Three quarks of masses 3, 3 and 8 with a Coulomb strength of 0.6

In the 3D continuum (ħ = 1), with no exchange symmetry imposed, H = p₁²/6 + p₂²/6 + p₃²/16 + Σ (rᵢⱼ − 0.6/rᵢⱼ). Bound the lowest energy E at zero total momentum.

Final and intermediate bounds are rounded outwards (lower ones down, upper ones up), with their coefficients rounded in the safe direction. Gaps come from the printed numbers.

1. Sharing the kinetic energy. Each of these momenta is conjugate to its pair's separation, and is squared using p₁ + p₂ + p₃ = 0:
k₁₂ = p₁/2 − p₂/2, k₁₂² = p₁²/2 + p₂²/2 − p₃²/4
k₁₃ = 2p₁/3 − p₃/3, k₁₃² = 2p₁²/3 − 2p₂²/9 + p₃²/3
k₂₃ = 2p₂/3 − p₃/3, k₂₃² = −2p₁²/9 + 2p₂²/3 + p₃²/3
The kinetic energy is at least 3k₁₂²/16 + 21k₁₃²/128 + 21k₂₃²/128, term by term:
p₁²: (1/2)(3/16) + (2/3)(21/128) − (2/9)(21/128) = 1/6
p₂²: (1/2)(3/16) − (2/9)(21/128) + (2/3)(21/128) = 1/6
p₃²: −(1/4)(3/16) + (1/3)(21/128) + (1/3)(21/128) = 1/16

2. The pairs. H is at least the sum of three pair Hamiltonians, each its ak² plus its potential. If φu > 0 and Q = r(h − ε)(φu)/φ ≥ 0, then h ≥ ε, by Barta's inequality. The polynomial u is the series solution of Q = 0, cut off and rounded down.
As 3/16 ≥ 1/5.34, pair 12 is at least h/5.34, with h = −∇² − 3.204/r + 5.34r.
ε = 1.12, φ = exp(−3.6r): Q = −ru″ − (2 − 7.2r)u′ + (3.996 − 14.08r + 5.34r²)u.
Then u = 1 + 1.998r + 1.381r² gives Q ≥ 0.003608r + 2.6130r² − 8.7752r³ + 7.3745r⁴ ≥ 0, as 8.7752² ≤ 4·2.6130·7.3745.
As 21/128 ≥ 1/6.10, pairs 13 and 23 are each at least h/6.10, with h = −∇² − 3.66/r + 6.10r.
ε = 0.47, φ = exp(−3.9r): Q = −ru″ − (2 − 7.8r)u′ + (4.14 − 15.68r + 6.1r²)u.
Then u = 1 + 2.07r + 1.50r² gives Q ≥ 0.0358r + 3.252r² − 10.90r³ + 9.15r⁴ ≥ 0, as 10.90² ≤ 4·3.252·9.15.
So E ≥ 1.12/5.34 + 0.47/6.10 + 0.47/6.10 ≥ 0.363.

3. A Gaussian. Take ψ = exp(−(r₁₂² + 2r₁₃² + 2r₂₃²)/2), and read its coefficients as conductances, with Laplacian
L = [3, −1, −2; −1, 3, −2; −2, −2, 4].
With node 3 grounded, its inverse is [3, 1; 1, 3]/8.
The resistances Rᵢⱼ are 4 (12), 3 (13) and 3 (23), over 8. Each component of rᵢⱼ has the variance Rᵢⱼ/2, so ⟨r⟩ = 2√(R/π) and ⟨1/r⟩ = 2/√(πR), while ⟨pᵢ²⟩ = 3Lᵢᵢ/2. The kinetic energy is (3/4)(3/3 + 3/3 + 4/8) = 15/8, Σ⟨1/r⟩ = 2√(8/π)·(1/√4 + 1/√3 + 1/√3) ≥ 5.2810, and Σ⟨r⟩ = 2(√4 + √3 + √3)/√(8π) ≤ 2.1799.

4. The upper bound. Stretching that state by t gives ⟨H⟩ ≤ 15/(8t²) + 2.1799t − 3.1686/t. At t = 0.81, E ≤ 0.712.

Result: 0.363 ≤ E ≤ 0.712. The gap is 12.2% of the trial state's kinetic energy, (15/8)/0.81² ≈ 2.86. Exact pair levels, which guided each ε, would give 0.447, and a basis of Gaussians gives 0.531 (both uncertified).

Second case. With no exchange symmetry imposed, H = p₁²/6 + p₂²/6 + p₃²/16 + Σ (rᵢⱼ − 1/rᵢⱼ).

1. Sharing the kinetic energy. As in the last case.

2. The pairs.
As 3/16 ≥ 1/5.34, pair 12 is at least h/5.34, with h = −∇² − 5.34/r + 5.34r.
ε = −4.50, φ = exp(−4.3r): Q = −ru″ − (2 − 8.6r)u′ + (3.26 − 13.99r + 5.34r²)u.
Then u = 1 + 1.63r + 0.890r² gives Q ≥ 0.0018r + 0.7457r² − 3.747r³ + 4.752r⁴ ≥ 0, as 3.747² ≤ 4·0.7457·4.752.
As 21/128 ≥ 1/6.10, pairs 13 and 23 are each at least h/6.10, with h = −∇² − 6.1/r + 6.10r.
ε = −6.63, φ = exp(−4.7r): Q = −ru″ − (2 − 9.4r)u′ + (3.3 − 15.46r + 6.1r²)u.
Then u = 1 + 1.65r + 0.915r² gives Q ≥ 0.005r + 0.8125r² − 4.081r³ + 5.581r⁴ ≥ 0, as 4.081² ≤ 4·0.8125·5.581.
So E ≥ −4.50/5.34 − 6.63/6.10 − 6.63/6.10 ≥ −3.017.

3. A Gaussian. As in the last case.

4. The upper bound. Stretching that state by t gives ⟨H⟩ ≤ 15/(8t²) + 2.1799t − 5.281/t. At t = 0.61, E ≤ −2.288.

Result: −3.017 ≤ E ≤ −2.288. The gap is 14.5% of the trial state's kinetic energy, (15/8)/0.61² ≈ 5.04. Exact pair levels would give −2.967, and a basis of Gaussians gives −2.754 (both uncertified).